Bosons with attraction between neighbours on the simple cubic lattice at filling 1/2

Each site of the infinite simple cubic lattice holds any number of bosons, n = b†b. A site has 6 neighbours.
H = −Σ_⟨ij⟩ K_ij − ¼ Σ_⟨ij⟩ n_i n_j + Σ u_i, with K_ij = b_i†b_j + h.c. and u = 3n(n − 1).
Bound e, the lowest energy per site at mean density ⟨n⟩ = 1/2.

Bounds and percentage ranges are rounded outwards (lower ends down, upper ends up). Gaps and other percentages come from the printed numbers.

Anderson's bound writes H as a sum of overlapping cluster Hamiltonians h, each at least its lowest level. A chemical potential handles the density: replacing u by v = u + 4.4n shifts e by 2.2. Each h conserves N = Σ n, so small N can be diagonalized (levels at or near the minimum are rounded down, to certified floors). For the tail of large N, h is bounded by a sum of one-site floors, since ±K_ij ≤ n_i + n_j, and 2n_i n_j ≤ n_i² + n_j².
A bond has h = −K₁₂ − ¼n₁n₂ + (1/6)(v₁ + v₂). On |1, 1⟩, |2, 0⟩ (symmetrized) it is [73/60, −2; −2, 37/15]. For N = 0…3 the lowest levels are 0, −0.2667, −0.254, 0.111. For whole n the floor is 0.375n² − (23/30)n ≥ 0.6n − 37/30 on each end, so h ≥ 0.6N − 37/15, which is at least −0.0667 from N = 4 on. So e ≥ −2.2 + 3 × (−0.2667) ≥ −3.001.

For the star of bonds around a site, let h be 0.53u + 2.37n at the centre, plus the mean of 0.47u + 2.37n − 3K − 0.75n n_centre over its 6 neighbours. For N = 0…7 the lowest levels are 0, −0.191, −0.312, −0.3709, −0.3711, −0.313, −0.195, −0.016, and none is below 0.225 from there to N = 14. For whole n the floor is 1.215n² − 2.22n ≥ 0.6n − 1.605 on the centre and 0.1725n² − 0.34n ≥ 0.6n − 1.2675 on each of 6 tips, so h ≥ 0.6N − 9.21, which is at least −0.21 from N = 15 on. The stars add up to H with u replaced by u + 4.74n, so e ≥ −2.37 − 0.3711 ≥ −2.742.

Trial states bound e from above. The best Gutzwiller product of one-site states that was found has probabilities P(0), P(1), … ≈ 0.561, 0.381, 0.055, 0.003, <0.001, … with |⟨b⟩| = 0.69. From its unrounded amplitudes, on-site energy 0.3824, neighbours' interaction −0.1875 and hopping −2.853 give e ≤ −2.658. Products of clusters of 2 sites, holding 1/6 of the bonds, give −2.659. Those of 4 sites, holding 1/3 of the bonds, give −2.661.

In the table, a cluster's bonds first have equal weights within a class, each with its share of its ends. Then each u, n, K_ij and n_i n_j gets its own weight. The chemical potential is optimized for every entry. Sectors up to the listed N are certified one by one, on symmetric states, which hold the lowest level by Perron–Frobenius. Gaps from the reweighted bounds to −2.661 are relative to T = 2.85, the size of the hopping energy in the cluster product.
clusters | sites | N ≤ | states in the largest sector | e ≥ (equal) | e ≥ (reweighted) | gap | seconds
bonds | 2 | 24 | 13 | −3.001 | −3.001 | 12% | 0.05
4-rings | 4 | 8 | 29 | −2.823 | −2.823 | 5.7% | 0.03
two 4-rings on one bond | 6, 6 | 12 | 1596 | −2.772 | −2.768 | 3.8% | 1
stars | 7 | 14 | 388 | −2.742 | −2.741 | 2.8% | 0.4

For the stars, leaving the weights of n or of u unoptimized gives −2.741 or −2.742. With all weights free, also making equivalent sites agree on every P(n) up to n = 4 adds nothing visible. At the reweighted optimum (−2.741) the 7-site cluster has N = 3 and 4 with weights 0.50 and 0.50, and P(n) ≈ 0.548, 0.406, 0.045, 0.001, <0.001, … on a site of degree 6, against 0.560, 0.383, 0.054, 0.003, <0.001, … in the cluster product. Thus −2.741 ≤ e ≤ −2.661, and the Gutzwiller bound is too high by 0.10% to 3.0% of T.

With the hopping scaled by s, using reweighted stars:
s | e ≥ | Gutzwiller e ≤ | its largest |⟨b⟩|
1/4 | −0.688 | −0.658 | 0.61
1/2 | −1.333 | −1.274 | 0.66
3/4 | −2.026 | −1.953 | 0.68
5/4 | −3.468 | −3.376 | 0.69
3/2 | −4.200 | −4.103 | 0.70
2 | −5.677 | −5.571 | 0.70
As e is concave in s, the true hopping energy at s = 1 is at least (−5.677 + 2.661)/1 = −3.016 and at most (−2.661 + 1.333)/0.5 = −2.656.